Testing a local energy checked on a grid for a sextic single well

(a) A particle on the line has H = −d²/dx² + V with V = x⁶/2 − x⁴/2 − x³/2 − x/4 (ħ²/2m = 1). E₀ is its lowest energy. Let C be the least value of Hξ/ξ at x = −2, −1, 0, 1 and 2, where ξ > 0 has −ξ′/ξ = x³/2 + x/2. Prove or refute the claim E₀ ≥ C.
(b) As in (a), with V = x⁶ − x⁴/2 − x³/2 − x/4 and −ξ′/ξ = 2x³/3 + 2x/3.

Bounds are rounded outwards (lower ones down, upper ones up), and in the proof C is rounded towards E₀. Gaps and percentages come from the rounded numbers as printed.

(a) The local energy is x⁶/2 − x⁴/2 − x³/2 − x/4 + (3x²/2 + 1/2) − (x⁶/4 + x⁴/2 + x²/4) = x⁶/4 − x⁴ − x³/2 + 5x²/4 − x/4 + 1/2, with the values
  x = −2: 16 − 16 + 4 + 5 + 1/2 + 1/2 = 10
  x = −1: 1/4 − 1 + 1/2 + 5/4 + 1/4 + 1/2 = 7/4
  x = 0: 1/2
  x = 1: 1/4 − 1 − 1/2 + 5/4 − 1/4 + 1/2 = 1/4
  x = 2: 16 − 16 − 4 + 5 − 1/2 + 1/2 = 1
so C = 1/4 = 0.25. But at x = 3/2 it is 729/256 − 81/16 − 27/16 + 45/16 − 3/8 + 1/2 = −247/256, which is lower, so Barta's inequality with ξ does not give C.

For real W(x), integrating ‖ψ′ + Wψ‖² by parts gives H = A†A + U, with A = d/dx + W and U = V + W′ − W². As A†A ≥ 0, E₀ ≥ inf U, and a number lies under U if the difference can be written with no negative term. With W = kx³ + bx + a, U = (1/2 − k²)x⁶ − (2bk + 1/2)x⁴ − (2ak + 1/2)x³ + (3k − b²)x² − (2ab + 1/4)x + b − a², and inf U is largest near a = −0.383, b = 0.640 and k = 0.385. For W = 2x³/5 + x/2 − 3/10,
  W′ = 6x²/5 + 1/2 and W² = 4x⁶/25 + 2x⁴/5 − 6x³/25 + x²/4 − 3x/10 + 9/100
  U = 17x⁶/50 − 9x⁴/10 − 13x³/50 + 19x²/20 + x/20 + 41/100
  U − 3/8 = (1/56)(x + 7/5)² + (17/50)x²(x² − 3/2)² + (3/25)x²(x − 13/12)² + 221x²/8400 ≥ 0
so E₀ ≥ 3/8 > 0.37. That exceeds C, so the claim is true here.

Upper bound. The mean energy of any trial state is at least E₀. Take ψ = φ = e^(−2(x − 1/4)²/3), so that ψ′/φ = 1/3 − 4x/3. Averaging over the normalized φ², x is Gaussian with mean 1/4 and variance 3/8, so ⟨x⟩ = 1/4, ⟨x²⟩ = 7/16, ⟨x³⟩ = 19/64, ⟨x⁴⟩ = 145/256 and ⟨x⁶⟩ = 4951/4096. Then
  kinetic = ⟨16x²/9 − 8x/9 + 1/9⟩ = 7/9 − 2/9 + 1/9 = 2/3
  potential = ⟨x⁶/2 − x⁴/2 − x³/2 − x/4⟩ = 4951/8192 − 145/512 − 19/128 − 1/16 = 903/8192
and E₀ ≤ 2/3 + 903/8192 = 19093/24576 < 0.78.

So 0.37 ≤ E₀ ≤ 0.78, a gap of 29% of the zero-point energy (1.43). Numerically (uncertified) E₀ ≈ 0.644. On the same scale the lower bound misses it by 19%, and the upper by 9.5%. C = 0.25 lies below the numerical E₀ by 28% of that scale.

(b) The local energy is x⁶ − x⁴/2 − x³/2 − x/4 + (2x² + 2/3) − (4x⁶/9 + 8x⁴/9 + 4x²/9) = 5x⁶/9 − 25x⁴/18 − x³/2 + 14x²/9 − x/4 + 2/3, with the values
  x = −2: 320/9 − 200/9 + 4 + 56/9 + 1/2 + 2/3 = 445/18
  x = −1: 5/9 − 25/18 + 1/2 + 14/9 + 1/4 + 2/3 = 77/36
  x = 0: 2/3
  x = 1: 5/9 − 25/18 − 1/2 + 14/9 − 1/4 + 2/3 = 23/36
  x = 2: 320/9 − 200/9 − 4 + 56/9 − 1/2 + 2/3 = 283/18
so C = 23/36 < 0.64. But at x = 5/4 it is 78125/36864 − 15625/4608 − 125/128 + 175/72 − 5/16 + 2/3 = 19781/36864, which is lower, so Barta's inequality with ξ does not give C.

With W = kx³ + bx + a, U = (1 − k²)x⁶ − (2bk + 1/2)x⁴ − (2ak + 1/2)x³ + (3k − b²)x² − (2ab + 1/4)x + b − a², and inf U is largest near a = −0.261, b = 0.915 and k = 0.541. For W = x³/2 + 7x/8 − 1/4,
  W′ = 3x²/2 + 7/8 and W² = x⁶/4 + 7x⁴/8 − x³/4 + 49x²/64 − 7x/16 + 1/16
  U = 3x⁶/4 − 11x⁴/8 − x³/4 + 47x²/64 + 3x/16 + 13/16
  U − 3/4 = (x + 1/6)²[(3/4)(x² − x/6 − 9/10)² + (1/60)(x − 11/12)² + 7139/100800] + (23/1680)(x − 16/9)² ≥ 0
so E₀ ≥ 3/4 = 0.75. That exceeds C, so the claim is true here.

Upper bound. Take ψ = φ = e^(−5x²/6), so that ψ′/φ = −5x/3. Averaging over the normalized φ², x is Gaussian with mean 0 and variance 3/10, so ⟨x⟩ = 0, ⟨x²⟩ = 3/10, ⟨x³⟩ = 0, ⟨x⁴⟩ = 27/100 and ⟨x⁶⟩ = 81/200. Then
  kinetic = ⟨25x²/9⟩ = 5/6
  potential = ⟨x⁶ − x⁴/2 − x³/2 − x/4⟩ = 81/200 − 27/200 = 27/100
and E₀ ≤ 5/6 + 27/100 = 331/300 < 1.11.

So 0.75 ≤ E₀ ≤ 1.11, a gap of 26% of the zero-point energy (1.36). Numerically (uncertified) E₀ ≈ 0.960. On the same scale the lower bound misses it by 15%, and the upper by 11%. C ≈ 0.639 lies below the numerical E₀ by 24% of that scale.